Ising model on the two-sublattice bcc lattice, with J₁, J₂′ and h

The infinite two-sublattice bcc lattice consists of the integer points (x, y, z) with all three coordinates even (type A) or all odd (type B), with metric R² = x² + y² + z². Each site has a spin σ = ±1, and H = Σ J σᵢσⱼ − Σ h σᵢ, counting each pair once, with couplings labelled by symmetry class.

class | R² | example | pairs per site
1 | 3 | (0,0,0) to (1,1,1), A–B | 4
2′ | 4 | (−1,1,1) to (1,1,1), B–B | 3/2

Bound the ground-state energy per site, E₀, for (J₁, J₂′, h) = (−2, 1, 1), (1, 1, 1) and (1, 1, 3).

With spatial averages M = ⟨σ⟩ and C = ⟨σᵢσⱼ⟩, the energy per site is E = 4J₁C₁ + (3/2)J₂′C₂′ − (1/2)hM_A − (1/2)hM_B. An inequality that holds in every state of a small cluster can be averaged over all the cluster's symmetry images. That makes it a linear constraint on these moments in any configuration, periodic or not. Below, a, b, c, … are the values on a cluster's sites, in order, and brackets give the classes of their pairs. Each step adds a constraint that the last optimum violates, and minimizes E again. The steps were picked from a wider search, with the final certificate known.

For (−2, 1, 1), E = −(1/2)M_A − (1/2)M_B − 8C₁ + (3/2)C₂′. Term by term, E ≥ −21/2 at the moments (M_A, M_B, C₁, C₂′) = (1, 1, 1, −1).
On the pair a (−1,1,1), b (1,1,1) [types BB; in class 2′], L₁ = ⟨(1−a)(1−b)⟩ = 1 − 2M_B + C₂′ ≥ 0. It was −2 at the last optimum; now linear programming gives E ≥ −10 at (1, 0, 1, −1).
On (0,0,0), (1,1,1) [types AB; in class 1], L₂ = ⟨(1−a)(1+b)⟩ = 1 − M_A + M_B − C₁ ≥ 0. It was −1; now E ≥ −19/2 at (0, 0, 1, −1).
On the triangle a (0,0,0), b (−1,1,1), c (1,1,1) [types ABB; ab, ac in class 1; bc in 2′], ⟨(b+c−a)²⟩ = 3 − 4C₁ + 2C₂′ ≥ 1, as the sum is odd, so L₃ = 1 − 2C₁ + C₂′ ≥ 0. It was −2; now E ≥ −15/2 at (1, 1, 1, 1).
The certificate is E + 15/2 = (1/4)L₁ + (5/4)L₃ + (1/2)(1 − M_A) + (11/2)(1 − C₁), in which no term is negative. From above, a search of periodic cells suggests σ = +1 everywhere. Per cell 0 of 8 and 0 of 3 pairs are antiparallel, which matches the optimum, so E₀ = −15/2.
Relative to the ordering energy (a uniformly random configuration’s energy minus this one’s), 15/2, the gap went 40%, 33%, 27%, 0, and dropping one constraint reopens it to 27% (L₃). Dropping just L₁ costs nothing. For general couplings the multipliers are h/4 on L₁, (6J₂′ − h)/4 on L₃, h/2 on (1 − M_A) and (h − 8J₁ − 6J₂′)/2 on (1 − C₁). Varying h alone, the proof holds for 0 ≤ h ≤ 6.

For (1, 1, 1), E = −(1/2)M_A − (1/2)M_B + 4C₁ + (3/2)C₂′. With L₁ to L₃, E ≥ −6 at (1, 0, −1, −1).
On the sites of L₂, L₄ = ⟨(1−a)(1−b)⟩ = 1 − M_A − M_B + C₁ ≥ 0. It was −1; now E ≥ −11/2 at (1, −1, −1, −1).
On the sites of L₃, (a+b+c)² ≥ 1 gives L₅ = 1 + 2C₁ + C₂′ ≥ 0. It was −2; now E ≥ −5/2 at (1, −1, −1, 1).
The certificate is E + 5/2 = (1/2)L₄ + (3/2)L₅ + (1/2)(1 + C₁). Take σ = −1 on type A and σ = +1 on type B. Per cell 8 of 8 and 0 of 3 pairs are antiparallel, and the moments are (−1, 1, −1, 1), so E₀ = −5/2.
Relative to the ordering energy, 5/2, the gap went 140%, 120%, 0, and dropping one constraint reopens it to 40% (L₄) or 120% (L₅).

For (1, 1, 3), E = −(3/2)M_A − (3/2)M_B + 4C₁ + (3/2)C₂′. With L₁ to L₅, E ≥ −3 at (1, 0, 0, −1).
The certificate is E + 3 = (1/8)L₁ + (5/4)L₄ + (11/8)L₅ + (1/4)(1 − M_A). Take σ = −1 only where x + y + z ≡ 1 mod 4 (4-site cell). Per cell 8 of 16 and 6 of 6 pairs are antiparallel, which matches the optimum, so E₀ = −3.
Relative to the ordering energy, 3, dropping one constraint reopens the gap to 83% (L₄) or 83% (L₅). Dropping just L₁ costs nothing. As C₁ = −(1/4)L₁ + (1/2)L₄ + (1/4)L₅ − (1/2)(1 − M_A), any configuration within ε of E₀ has −2ε ≤ C₁ ≤ (2/5)ε.

The searches whose results were kept took 0.6 s.